Choosing moments to bound the energy of a seven-site cluster with 17 bonds in the Hubbard model

The seven sites have one orbital each, and the 17 bonds are 1–2–…–7, 1–5, 1–6, 1–7, 2–6, 2–7, 3–5, 3–6, 3–7, 4–6, 4–7 and 5–7. The Hamiltonian is H = −t Σ hᵢⱼ + U Σ nᵢ↑nᵢ↓, where hᵢⱼ = Σσ (c†ᵢσ cⱼσ + h.c.) hops along a bond. Here t = 1 and U = 6, so energies are in units of t.

E₀ is the lowest energy of this finite lattice model with four electrons. Which of 11 families of constraints raise a lower bound on it most cheaply?

Bounds are rounded outwards (lower ones down, upper ones up), and in the table of candidates, shares between 1.5% and 2% are rounded down. Unless stated otherwise, gaps and percentages come from the printed numbers.

The one-electron levels are −4.965, −0.718, 0, 1 (twice), 1.683 and 2, so four free electrons close a shell below a gap of 0.718, at a total of −11.37. With the interaction, the best determinant found, which breaks spin symmetry with |n↑ − n↓| up to 0.71, gives E₀ ≤ −8.589, and a Lanczos vector of spin 0 over 441 determinants gives E₀ ≤ −9.304. Their difference, 0.715, serves as the correlation energy.

A ground state makes the matrix ⟨A†B⟩ positive semidefinite for A, B in any list of operators, and has ⟨A†(Σnᵢ − 4)⟩ = 0, so the least ⟨H⟩ under these conditions is a lower bound. The first list has 1, cᵢσ, nᵢ, nᵢ↑nᵢ↓, cᵢ↑cᵢ↓, the spins Sᵢ and their adjoints. Averaging over spin rotations and the four permutations of the sites that preserve H leaves 75 unknown moments, and the bound is −11.367, which up to rounding is no better than dropping the interaction. No state has the optimal moments found. They make site 4 empty, single and double with probabilities p₀ = 0.152, p₁ = 0.848 and p₂ = 0.000, for which Cauchy–Schwarz limits √(⟨h₃₄⟩² + ⟨h₄₅⟩² + ⟨h₄₆⟩² + ⟨h₄₇⟩²) to √(8p₁)(√p₀ + √p₂) = 1.02, yet they have √(1.081² + 1.081² + 0.468² + 0.468²) = 1.67.

At site 1 the equations of motion are
  [c₁↑, H] = −c₂↑ − c₅↑ − c₆↑ − c₇↑ + 6n₁↓c₁↑,
  [n₁↓c₁↑, H] = 6n₁↓c₁↑ − (n₁↓c₂↑ − S⁻₁c₂↓ + c†₂↓c₁↑c₁↓) − (n₁↓c₅↑ − S⁻₁c₅↓ + c†₅↓c₁↑c₁↓) − (n₁↓c₆↑ − S⁻₁c₆↓ + c†₆↓c₁↑c₁↓) − (n₁↓c₇↑ − S⁻₁c₇↓ + c†₇↓c₁↑c₁↓).
They suggest some of these 11 candidates, each taken together with adjoints, spin-rotated images and i ↔ j:
- Hubbard operators: nᵢ↓cᵢ↑ on the 7 sites
- bond hops: c†ᵢσ cⱼσ′ on the 17 bonds
- bond pairs: cᵢσ cⱼσ′ on the 17 bonds
- spin-dressed electrons: Sᶻᵢcⱼ↑ + S⁻ᵢcⱼ↓ on the 17 bonds
- charge-dressed electrons: nᵢcⱼ↑ on the 17 bonds
- pair-dressed holes: c†ⱼ↓cᵢ↑cᵢ↓ on the 17 bonds
- electron triples: cᵢ↑cᵢ↓cⱼ↑ on the 17 bonds
- assisted hops: Σσ (nᵢ,−σ − ½)c†ᵢσ cⱼσ on the 17 bonds
- distant hops: c†ᵢσ cₖσ′ on the 4 pairs i, k two bonds apart
- distant pairs: cᵢσ cₖσ′ on the 4 pairs i, k two bonds apart
- three-site density matrices: ρ ⪰ 0 on the 32 connected triples

Each round tries every candidate left. The table gives the share of the remaining gap that it closes, and in brackets the moments that it adds. Of those that close at least 2% and a third of the round's largest share, the best per added moment is kept. A row ends when its family is kept. We stop after six rounds. Figures for sets whose bounds aren't printed use unrounded values.

candidate | round 1 | round 2 | round 3 | round 4 | round 5 | round 6
Hubbard operators | 62% (27)
bond hops | 54% (195) | 32% (182) | 15% (131)
bond pairs | 27% (131) | 22% (118) | 0.3% (95) | 11% (19) | 29% (0)
spin-dressed electrons | 0% (220) | 75% (222)
charge-dressed electrons | 13% (195) | 30% (197) | 31% (297) | 27% (264) | 32% (261) | 28% (261)
pair-dressed holes | 48% (195) | 15% (235) | 20% (321) | 25% (275) | 32% (262) | 29% (262)
electron triples | 0% (230) | 1% (214) | 3% (191) | 6% (150) | 7% (140) | 4% (140)
assisted hops | 37% (465) | 13% (442) | 3% (412) | 33% (514) | 50% (570) | 41% (570)
distant hops | 2% (42) | 0.2% (38) | 8% (25) | 29% (28)
distant pairs | 0.2% (20) | 0% (16) | 6% (16) | 1.6% (3) | 3% (0) | 35% (0)
three-site density matrices | 48% (755) | 61% (728) | 42% (589) | 39% (523) | 41% (513) | 26% (513)

round | added | moments | largest block | seconds for the kept set | E₀ ≥ | gap/correlation energy
1 | Hubbard operators | 102 | 8 | 0.05 | −10.086 | 109%
2 | spin-dressed electrons | 324 | 21 | 0.2 | −9.500 | 27%
3 | bond hops | 455 | 21 | 0.3 | −9.470 | 23%
4 | distant hops | 483 | 25 | 0.2 | −9.422 | 17%
5 | bond pairs | 483 | 25 | 0.3 | −9.388 | 12%
6 | distant pairs | 483 | 25 | 0.5 | −9.359 | 7.7%

The spin-dressed electrons work together with the Hubbard operators: they raise the bound by under 0.001 in round 1, but by 0.586 in round 2. Once the spin-dressed electrons are in, the gain from three-site density matrices falls from 0.479 to 0.083. Leaving one family out of the final set multiplies its gap by 3.0 (Hubbard operators), 1.17 (spin-dressed electrons), 2.8 (bond hops), 1.77 (distant hops), 2.1 (bond pairs) and 1.53 (distant pairs).

Here are some uncertified moments of the optima found, beside the symmetry-averaged trial state's. Spin correlations are left out where the energy needn't fix them yet.

moment | round 1 | round 2 | round 6 | trial state
⟨n₁⟩ | 0.719 | 0.740 | 0.756 | 0.763
⟨n₃⟩ | 0.571 | 0.524 | 0.514 | 0.512
⟨n₄⟩ | 0.607 | 0.645 | 0.631 | 0.619
⟨n₆⟩ | 0.406 | 0.414 | 0.415 | 0.416
⟨n₁↑n₁↓⟩ | 0.014 | 0.027 | 0.029 | 0.032
⟨n₃↑n₃↓⟩ | 0.014 | 0.020 | 0.021 | 0.022
⟨n₄↑n₄↓⟩ | 0.008 | 0.028 | 0.031 | 0.033
⟨n₆↑n₆↓⟩ | 0.018 | 0.019 | 0.020 | 0.021
⟨h₁₂⟩ | 0.767 | 0.890 | 0.940 | 0.969
⟨h₁₅⟩ | 0.480 | 0.231 | 0.074 | 0.025
⟨h₁₆⟩ | 0.630 | 0.618 | 0.637 | 0.648
⟨h₃₄⟩ | 0.881 | 0.881 | 0.913 | 0.929
⟨h₃₅⟩ | 0.434 | 0.651 | 0.806 | 0.846
⟨h₃₆⟩ | 0.641 | 0.633 | 0.607 | 0.602
⟨h₄₆⟩ | 0.477 | 0.448 | 0.437 | 0.435
⟨S₁·S₂⟩ | – | −0.308 | −0.326 | −0.360
⟨S₁·S₅⟩ | – | −0.102 | −0.056 | −0.058
⟨S₁·S₆⟩ | – | −0.049 | −0.050 | −0.051
⟨S₃·S₄⟩ | – | −0.128 | −0.138 | −0.143
⟨S₃·S₅⟩ | – | −0.086 | −0.104 | −0.107
⟨S₃·S₆⟩ | – | −0.048 | −0.044 | −0.043

With the multipliers checked in interval arithmetic, the families kept give −9.359 ≤ E₀ ≤ −9.304. For other values of U, here is the bracket with the first list and Hubbard operators, and the share of it that one more family closes.

U | −8 | −2 | 1 | 2 | 4 | 8 | 16
E₀ ≤ | −20.631 | −12.951 | −10.804 | −10.365 | −9.735 | −8.988 | −8.277
E₀ ≥ | −21.423 | −13.190 | −10.889 | −10.620 | −10.311 | −9.900 | −9.387
bond hops | 8% | 15% | 37% | 33% | 33% | 30% | 25%
bond pairs | 0% | 0% | 5% | 12% | 21% | 21% | 18%
spin-dressed electrons | 16% | 22% | 75% | 75% | 75% | 74% | 72%
charge-dressed electrons | 48% | 36% | 50% | 38% | 32% | 29% | 27%
pair-dressed holes | 12% | 19% | 29% | 20% | 17% | 14% | 13%
electron triples | 0% | 0% | 0% | 0.1% | 1% | 1% | 0.1%
assisted hops | 7% | 1% | 6% | 8% | 12% | 14% | 15%
distant hops | 0% | 0% | 0% | 0% | <0.1% | 0.5% | 1%
distant pairs | 0% | 0% | 0% | 0% | 0% | 0% | 0%
three-site density matrices | 56% | 41% | 57% | 58% | 60% | 62% | 62%